Exactly solvable pieces for the SU(3) Heisenberg model on a bond-depleted face-centred cubic lattice, J = (1, 1, 1/2)

SU(3) spins, each with three colours, sit on an infinite face-centred cubic lattice with 1/4 of its bonds removed. Its 3D cell has four sites (A, B1 to B3), and B1(1,−1,0) is B1 shifted by (1,−1,0) cells. Each cell's 18 bonds form three symmetry classes:
class 1, J₁ = 1: A–B1, A–B1(1,−1,0), A–B2, A–B2(0,−1,−1), A–B3, A–B3(1,0,−1) (making separate nets)
class 2, J₂ = 1: A–B1(1,0,0), A–B1(0,−1,0), A–B2(0,−1,0), A–B2(0,0,−1), A–B3(1,0,0), A–B3(0,0,−1) (making sheets)
class 3, J₃ = 1/2: B1–B2, B1–B2(−1,0,−1), B1–B3, B1–B3(0,1,−1), B2–B3, B2–B3(1,1,0) (making sheets)
H = Σ J Pᵢⱼ counts each bond once, and Pᵢⱼ swaps two sites' colours. Bound the ground-state energy per site, e.

Decimal bounds are rounded outwards (lower ones down, upper ones up). Gaps and percentages come from the printed numbers.

Let pₖ be the mean of ⟨P⟩ over class k. The classes have 3/2, 3/2 and 3/2 bonds per site, so e = (3/2)p₁ + (3/2)p₂ + (3/4)p₃. An operator inequality on a small piece, averaged over its symmetry copies, constrains p₁, p₂ and p₃ in any state. Minimizing e under such constraints gives a lower bound. A piece's sites are numbered as listed. The sum C of all swaps within a set equals Σ (column − row) over the boxes of its Young diagram, which has at most three rows, and subsets' diagrams combine by the Littlewood–Richardson rule. Diagrams are given by row lengths, in the order of the C terms.

Single bonds allow −1 ≤ p₁, p₂, p₃ ≤ 1, so e ≥ −15/4, with the optimum p = (−1, −1, −1).

Stars.
(a) On the eight-arm star {B1, A, B2, B3, A(−1,0,0), A(0,1,0), A(−1,1,0), B2(−1,0,−1), B3(0,1,−1)}, P₁₂+P₁₃+P₁₄+P₁₅+P₁₆+P₁₇+P₁₈+P₁₉ = C(1…9) − C(2…9) has minimum −2, at [4,4,1] [4,4] (C = 6, 8), [5,3,1] [5,3] (C = 8, 10), [6,2,1] [6,2] (C = 12, 14) and others, and next −1. Its bonds 1–2, 1–7 (class 1), 1–5, 1–6 (class 2) and 1–3, 1–4, 1–8, 1–9 (class 3) give 2p₁ + 2p₂ + 4p₃ ≥ −2, which the last optimum's −8 violates.
(b) On the twelve-arm star {A, B1, B2, B3, B1(1,0,0), B1(0,−1,0), B2(0,−1,0), B2(0,0,−1), B3(1,0,0), B3(0,0,−1), B1(1,−1,0), B2(0,−1,−1), B3(1,0,−1)}, P₁₂+P₁₃+P₁₄+P₁₅+P₁₆+P₁₇+P₁₈+P₁₉+P₁,₁₀+P₁,₁₁+P₁,₁₂+P₁,₁₃ = C(1…13) − C(2…13) has minimum −2, at [6,6,1] [6,6] (C = 22, 24), [7,5,1] [7,5] (C = 24, 26), [8,4,1] [8,4] (C = 28, 30) and others, and next −1. Its six class-1 and six class-2 bonds give 6p₁ + 6p₂ ≥ −2, which the last optimum's −12 violates.
By (a) and (b), e = (3/16)(2p₁ + 2p₂ + 4p₃) + (3/16)(6p₁ + 6p₂) ≥ −3/8 − 3/8 = −3/4, now at p = (0, −1/3, −1/3).

Simplices.
(c) On the tetrahedron {A, B1, B2, B3}, P₁₂+P₁₃+P₁₄+P₂₃+P₂₄+P₃₄ = C(1…4) has minimum −2, at [2,1,1], and next 0, at [2,2]. Its bonds 1–2, 1–3, 1–4 (class 1) and 2–3, 2–4, 3–4 (class 3) give 3p₁ + 3p₃ ≥ −2, which the last optimum's −1 satisfies.
They gain nothing, as p = (0, −1/3, −1/3) still satisfies all 4 inequalities kept for these pieces. The others aren't listed here.

Complete multipartite pieces.
(d) On the square {A, B1, B2, B3} (opposite corners first), P₁₃+P₁₄+P₂₃+P₂₄ = C(1…4) − C(3,4) − C(1,2) has minimum −2, at [2,1,1] [2] [1,1] (C = −2, 1, −1) and [2,2] [2] [2] (C = 0, 1, 1), up to swapping like groups of sites, and next 0, for example at [2,1,1] [1,1] [1,1] (C = −2, −1, −1). Its bonds 1–3, 1–4 (class 1) and 2–3, 2–4 (class 3) give 2p₁ + 2p₃ ≥ −2, which the last optimum's −2/3 satisfies.
They gain nothing, as p = (0, −1/3, −1/3) still satisfies all 4 inequalities kept for these pieces. The others aren't listed here.

Pieces with weighted inner bonds gain nothing, as p = (0, −1/3, −1/3) still satisfies all 106 inequalities kept for these pieces, which aren't listed here.

Trial states give upper bounds.
A group of n sites, antisymmetrized in n colours, has P = −1 inside. Between groups of n and m sites with s colours in common, ⟨P⟩ = s/(nm).
Colour {A, B1(0,−1,0), B2(0,−1,0)} with 1,2,3, {B1, B2(−1,0,−1), B3(0,1,−1)} with 1,2,3, {B3, A(−1,0,0), B2(−1,−1,0)} with 1,2,3 and {A(0,0,2), B1(0,0,2), B3(0,0,2)} with 1,2,3, and repeat by (1,1,−1), (1,0,1) and (0,1,1). Then p₁ = (2 × (−1) + 16 × 1/3)/18 = 5/27, p₂ = (4 × (−1) + 14 × 1/3)/18 = 1/27 and p₃ = (6 × (−1) + 12 × 1/3)/18 = −1/9, so e ≤ 1/4 = 0.25.
Random colours have e = 5/4, and the trial state gains 1 on that.

Each row keeps the pieces above it, except in the last column. Gaps run from the exact fractions above to the 1/4 of the trial state, relative to that gain.
pieces added | inequalities kept for these pieces (the strongest for each left side) | e ≥ | gap | e ≥ from these and single bonds
single bonds | 6 | −3.7500 | 400% | −3.7500
stars | 20 | −0.7500 | 100% | −0.7500
simplices | 4 | −0.7500 | 100% | −2.7500
complete multipartite pieces | 4 | −0.7500 | 100% | −1.8750
pieces with weighted inner bonds | 106 | −0.7500 | 100% | −1.4742
The last column also rests on:
  2p₁ + 2p₂ ≥ −2, from equal weights on the square {A, A(1,0,0), B1(1,0,0), B3(1,0,0)} (opposite corners first)
  2p₂ + 2p₃ ≥ −2, from equal weights on the square {A, B1(1,0,0), B2(0,0,−1), B3(1,0,0)} (opposite corners first)
  4p₂ − p₃ ≥ −3, from weights 2 (1–2, 1–3) and −1 (2–3) on the triangle {A, B1(1,0,0), B2(0,0,−1)}
  18p₁ + 6p₃ ≥ −6, from weights 3 (1–2, 1–3, 1–4, 1–5, 1–6, 1–7) and 1 (2–3, 2–4, 3–4, 5–6, 5–7, 6–7) on the 7-site piece {A, B1, B2, B3, B1(1,−1,0), B2(0,−1,−1), B3(1,0,−1)}
  2p₁ + 6p₂ + 4p₃ ≥ −4, from weights 1 (1–2, 1–3, 1–4, 1–5, 1–6, 1–7, 1–8, 1–9, 4–5, 4–6, 7–8, 7–9) on the 9-site piece {B1, A, A(−1,1,0), A(−1,0,0), B3, B2(−1,0,−1), A(0,1,0), B2, B3(0,1,−1)}
  for simplices, e = (3/4)p₁ + (3/2)p₂ + (1/4)(3p₁ + 3p₃) ≥ −3/4 − 3/2 − 1/2 = −11/4
  for complete multipartite pieces, e = (3/16)(2p₁ + 2p₃) + (9/16)(2p₁ + 2p₂) + (3/16)(2p₂ + 2p₃) ≥ −3/8 − 9/8 − 3/8 = −15/8
  for pieces with weighted inner bonds, e = (21/116)(4p₂ − p₃) + (2/29)(18p₁ + 6p₃) + (15/116)(2p₁ + 6p₂ + 4p₃) ≥ −63/116 − 12/29 − 15/29 = −171/116
Of the inequalities kept in all rows together, 125 aren't printed above, as no bound in the table needs them.

So −0.7500 ≤ e ≤ 0.2500. The trial state leaves slack 2 in (a) and 10/3 in (b). Multiplied by 3/16 and 3/16, that is 37.5% and 62.5% of the gap of 1. With e ≤ 1/4, single bonds and the lettered inequalities force p₃ ≥ −0.778.

With unweighted pieces alone, the bound depends on the number of colours as follows:
colours | inequalities that decide | e ≥
2 | 6p₁ + 6p₂ ≥ −1 (twelve-arm star); 2p₂ + p₃ ≥ 0 (triangle); 2p₁ + p₃ ≥ 0 (triangle) | −1/8
3 | 2p₁ + 2p₂ + 4p₃ ≥ −2 (eight-arm star); 6p₁ + 6p₂ ≥ −2 (twelve-arm star) | −3/4
4 | 2p₁ + 2p₂ + 4p₃ ≥ −3 (eight-arm star); 6p₁ + 6p₂ ≥ −3 (twelve-arm star) | −9/8
5 | 2p₁ + 2p₂ + 4p₃ ≥ −4 (eight-arm star); 6p₁ + 6p₂ ≥ −4 (twelve-arm star) | −3/2
6 | 2p₁ + 2p₂ + 4p₃ ≥ −5 (eight-arm star); 6p₁ + 6p₂ ≥ −5 (twelve-arm star) | −15/8
8 | p₃ ≥ −1 (bond); 6p₁ + 6p₂ ≥ −7 (twelve-arm star) | −5/2